Li₃He¹⁰⁺ as a chain of two pairs: a lower bound from the local energy of a combination of Slater functions

An electron moves around these fixed nuclei, with positions (x, y, z) in bohr:
  1: charge 2 at (0, 0, −2.12)
  2: charge 3 at (0, 0, −1.12)
  3: charge 3 at (0, 0, 0.38)
  4: charge 3 at (0, 0, 1.38)
E is the ground-state energy. In atomic units, without the constant repulsion between the nuclei, H = −∇²/2 + V, where V is the sum over the nuclei of −(charge)/(distance from the nucleus). Write Δ for ∇².
A variational calculation with many Gaussians gives E ≈ −10.59 (computed). The task is to prove a lower bound without a basis set.

Terms that are alike share a coefficient, and are written as sums:
  Σ is over all the nuclei
  Σ_A is over nucleus 1
  Σ_B is over nucleus 2
  Σ_C is over nucleus 3
  Σ_D is over nucleus 4
  Σ_L is over the pair (3, 4), 1.0 apart
  Σ_M is over the pair (2, 3), 1.5 apart
Inside a sum, a is the electron's distance from the first nucleus and b from the second. So |∇a| = 1 and Δa = 2/a, and c = ∇a·∇b is the cosine of the angle between the directions to the two nuclei. Also r² = x² + y² + z².

For a positive function P, which may have cusps but no kink across a surface, the local energy of φ = P is
  W = Hφ/φ = V − ΔP/(2P).
For any state ψ, integration by parts gives ⟨ψ|H − W|ψ⟩ = ∫|∇ψ − ψ∇φ/φ|²/2 ≥ 0, so E ≥ inf W (Barta's inequality). If P is a linear combination of fixed functions, W ≥ a given bound is one linear constraint on the coefficients for each point, so the best bound comes from linear programs, and needs no integrals. Only a few constraints are active. Adding a multiple of f to P changes W at the rate ((V − W)f − Δf/2)/P. The sum of these rates, weighted by the active constraints' Lagrange multipliers, is the rate at which the best bound starts to change, so it gives the coefficient's sign. The exception is an f that outgrows P far away, as a negative coefficient would then make P negative. Limits are for ε → 0⁺. Where W diverges, the constraint is that its leading coefficient is not negative, and the rates are those of that coefficient. The rates use the printed coefficients. Multipliers and optimized values are only computed. The multipliers add up to 1, apart from those where W diverges, and negligible ones are left out. “Proved” means that P > 0 and W ≥ the bound were verified for all configurations by interval arithmetic on boxes, with 1/r as a coordinate far away, and with each pole bounded through its coefficient. Proved bounds are rounded down, and the gaps and their percentages come from the bounds and E as printed.

Far away, W tends to −k²/2 if P falls off as exp(−kr), so the bound can only approach E if k ≤ √(−2E) ≈ 4.60. Start with equal orbitals on all the nuclei, P = Σ(exp(−4a)). At a nucleus, W has a pole with coefficient 4/P minus the charge. For one nucleus of each kind:
  nucleus 1: P ≈ 1.018, coefficient 1.929
  nucleus 2: P ≈ 1.021, coefficient 0.918
  nucleus 3: P ≈ 1.021, coefficient 0.918
  nucleus 4: P ≈ 1.018, coefficient 0.929
No pole is negative, and E ≥ −14.2 is proved, which leaves a gap of 3.6 to the computed E. W is lowest at (0, 0, 0.87), 0.49 from nucleus 3, which is constraint (1).

Each new term comes from a scan of simple ones, with exponents and constants sized from the variational calculation. Every candidate in turn is added, with all the coefficients roughly optimized, and is set aside if that fails or makes them very large. One of the rest is picked by how close its bound comes to the computed E, with a penalty for a long formula. The other candidates shown are sampled afterwards, favouring those that gain, but leaving out any that beat it or nearly tie. Pairs of the candidates shown are tried too, though some may be skipped. A pair is kept only if it looks clearly better than those tried that include the term picked and have no tiny coefficient. These tries are reported only when they are adopted.

Round 1. About 120 candidates are tried for a term βf, including these:
  f = Σ_L(ab exp(−2a − 2b)), Δf = Σ_L((2a/b + 2b/a − 8a − 8b + 2c + 8ab − 4ac − 4bc + 8abc) exp(−2a − 2b)). It outgrows P far away, so β ≥ 0.
  f = Σ_C(a² exp(−6a)), Δf = Σ_C((6 − 36a + 36a²) exp(−6a)).
  f = Σ_D(a² exp(−4a)), Δf = Σ_D((6 − 24a + 16a²) exp(−4a)). It outgrows P far away, so β ≥ 0.
With all the coefficients optimized again:
  f | rate at (1) | best β | bound
  Σ_L(ab exp(−2a − 2b)) | 0.50 | 3.0 | −13.21
  Σ_C(a² exp(−6a)) | 0.29 | 6.0 | −13.17
  Σ_D(a² exp(−4a)) | 0.50 | 3.3 | −13.53
Keep Σ_C(a² exp(−6a)), so that P = Σ(exp(−4a)) + β Σ_C(a² exp(−6a)).
With β = 6, E ≥ −13.2 is proved, which leaves a gap of 2.6.
At the optimum, the active constraints are:
  (1) (0, 0, 0.965), 0.42 from nucleus 4: multiplier 0.92
  (2) (0, 0, 0.5), 0.12 from nucleus 3: multiplier 0.08

Round 2. About 120 candidates are tried for a term γf, including these:
  f = Σ_L((a + b)² exp(−2a − 2b)), Δf = Σ_L((4(a + b)/a − 4(a + b)²/a + 4(a + b)/b − 4(a + b)²/b + 4(1 + c) − 16(1 + c)(a + b) + 8(1 + c)(a + b)²) exp(−2a − 2b)). It outgrows P far away, so γ ≥ 0.
  f = Σ_L(ab exp(−2a − 2b)). It outgrows P far away, so γ ≥ 0.
  f = Σ_M((a² − b²) exp(−6a)), Δf = Σ_M((−36a + 12b²/a + 36a² − 36b² + 24bc) exp(−6a)).
  f = Σ_L(exp(−2a − 2b)/(a + b)), Δf = Σ_L((−4/(a(a + b)) − 4/(b(a + b)) + 8(1 + c)/(a + b) − 2/(a(a + b)²) − 2/(b(a + b)²) + 8(1 + c)/(a + b)² + 4(1 + c)/(a + b)³) exp(−2a − 2b)).
  f = z² exp(−6√(0.5 + r²)), Δf = (2 + 36r²z²/(0.5 + r²) + 6r²z²/((0.5 + r²)√(0.5 + r²)) − 42z²/√(0.5 + r²)) exp(−6√(0.5 + r²)).
  f = Σ_B(exp(−4a)), Δf = Σ_B((16 − 8/a) exp(−4a)).
With all the coefficients optimized again:
  f | rates at (1), (2) | weighted sum | best γ | bound
  Σ_L((a + b)² exp(−2a − 2b)) | −0.50, −3.5 | −0.74 | no gain (meaning under about 1% of what is left to gain)
  Σ_L(ab exp(−2a − 2b)) | 0.22, −1.2 | 0.11 | 2.7 | −12.94
  Σ_M((a² − b²) exp(−6a)) | −0.00051, −0.0057 | −0.00093 | no gain
  Σ_L(exp(−2a − 2b)/(a + b)) | 4.3, 2.1 | 4.1 | 0.022 | −13.08
  z² exp(−6√(0.5 + r²)) | 0.0038, −0.0095 | 0.0027 | 50 | −13.07
  Σ_B(exp(−4a)) | −0.0050, −0.052 | −0.0088 | no gain
Keep Σ_L(ab exp(−2a − 2b)), so that P = Σ(exp(−4a)) + β Σ_C(a² exp(−6a)) + γ Σ_L(ab exp(−2a − 2b)).
With γ = 2.7 and β = 2, E ≥ −13.1 is proved, which leaves a gap of 2.5.
At the optimum, the active constraints are:
  (1) (0, 0, 0.98), 0.40 from nucleus 4: multiplier 0.79
  (2) (0, 0, 0.583), 0.20 from nucleus 3: multiplier 0.21

Round 3. So far k = 4. Try other values in P = Σ(exp(−ka)) + β Σ_C(a² exp(−6a)) + γ Σ_L(ab exp(−0.5ka − 0.5kb)), optimizing the coefficients for each:
  k = 3.3: −12.76
  k = 3.6: −12.87
  k = 4: −12.94
  k = 4.3: −13.49
  k = 4.6: −14.12
Keep k = 3.3, so that P = Σ(exp(−3.3a)) + β Σ_C(a² exp(−6a)) + γ Σ_L(ab exp(−1.65a − 1.65b)).
With γ = 0 and β = 1.9, E ≥ −12.8 is proved, which leaves a gap of 2.2.
At the optimum, the active constraints are:
  (1) (0, 0, 0.9), 0.48 from nucleus 4: multiplier 0.92
  (2) (0, 0, 0.46), 0.080 from nucleus 3: multiplier 0.08

Round 4. About 120 candidates are tried for a term δf, including these:
  f = Σ_M((a − b) exp(−3.3a)), Δf = Σ_M((2/a − 6.6(a − b)/a − 2/b + 6.6(c − 1) + 10.89(a − b)) exp(−3.3a)).
  f = Σ_L(exp(−5a − 5b)), Δf = Σ_L((−10/a − 10/b + 50 + 50c) exp(−5a − 5b)).
  f = Σ_A(a³ exp(−3.3a)), Δf = Σ_A((12a − 26.4a² + 10.89a³) exp(−3.3a)). It outgrows P far away, so δ ≥ 0.
  f = Σ_D(a² exp(−6a)), Δf = Σ_D((6 − 36a + 36a²) exp(−6a)).
  f = Σ_B(a³ exp(−3.3a)), Δf = Σ_B((12a − 26.4a² + 10.89a³) exp(−3.3a)). It outgrows P far away, so δ ≥ 0.
  f = Σ_L((a + b)² exp(−1.65a − 1.65b)), Δf = Σ_L((4(a + b)/a − 3.3(a + b)²/a + 4(a + b)/b − 3.3(a + b)²/b + 4(1 + c) − 13.2(1 + c)(a + b) + 5.445(1 + c)(a + b)²) exp(−1.65a − 1.65b)).
  f = Σ_L(exp(−1.65a − 3.3b)), Δf = Σ_L((−3.3/a − 6.6/b + 2.7225(5 + 4c)) exp(−1.65a − 3.3b)).
With all the coefficients optimized again:
  f | rates at (1), (2) | weighted sum | best δ | bound
  Σ_M((a − b) exp(−3.3a)) | −0.020, −0.26 | −0.039 | no gain
  Σ_L(exp(−5a − 5b)) | 0.31, 0.30 | 0.31 | 7.6 | −11.78
  Σ_A(a³ exp(−3.3a)) | −0.0099, −0.13 | −0.020 | no gain
  Σ_D(a² exp(−6a)) | 0.16, −0.13 | 0.14 | 2.4 | −12.54
  Σ_B(a³ exp(−3.3a)) | −0.046, −0.78 | −0.10 | no gain
  Σ_L((a + b)² exp(−1.65a − 1.65b)) | −1.3, −8.2 | −1.9 | −0.58 | −12.00
  Σ_L(exp(−1.65a − 3.3b)) | 1.5, −0.40 | 1.3 | 1.0 | −11.95
Keep Σ_L(exp(−5a − 5b)), so that P = Σ(exp(−3.3a)) + β Σ_C(a² exp(−6a)) + γ Σ_L(ab exp(−1.65a − 1.65b)) + δ Σ_L(exp(−5a − 5b)).
With δ = 8, γ = 0.9 and β = 0, E ≥ −11.81 is proved, which leaves a gap of 1.2.

So far, P = Σ(exp(−3.3a)) + 0.9 Σ_L(ab exp(−1.65a − 1.65b)) + 8 Σ_L(exp(−5a − 5b))
gives E ≥ −11.81. The gap is 12% of the binding energy, −E.

The search went further. Those steps are left out, as each gained little or was not proved, but they did lead to a better bound. The best one proved is E ≥ −11.72, which leaves a gap of 1.1, and comes from
  P = Σ(exp(−3.3a)) + 0.8 Σ_L(ab exp(−1.65a − 1.65b)) + 7 Σ_L(exp(−5a − 5b)) + 0.6z² exp(−3.3√(0.5 + r²))/(0.5 + r²).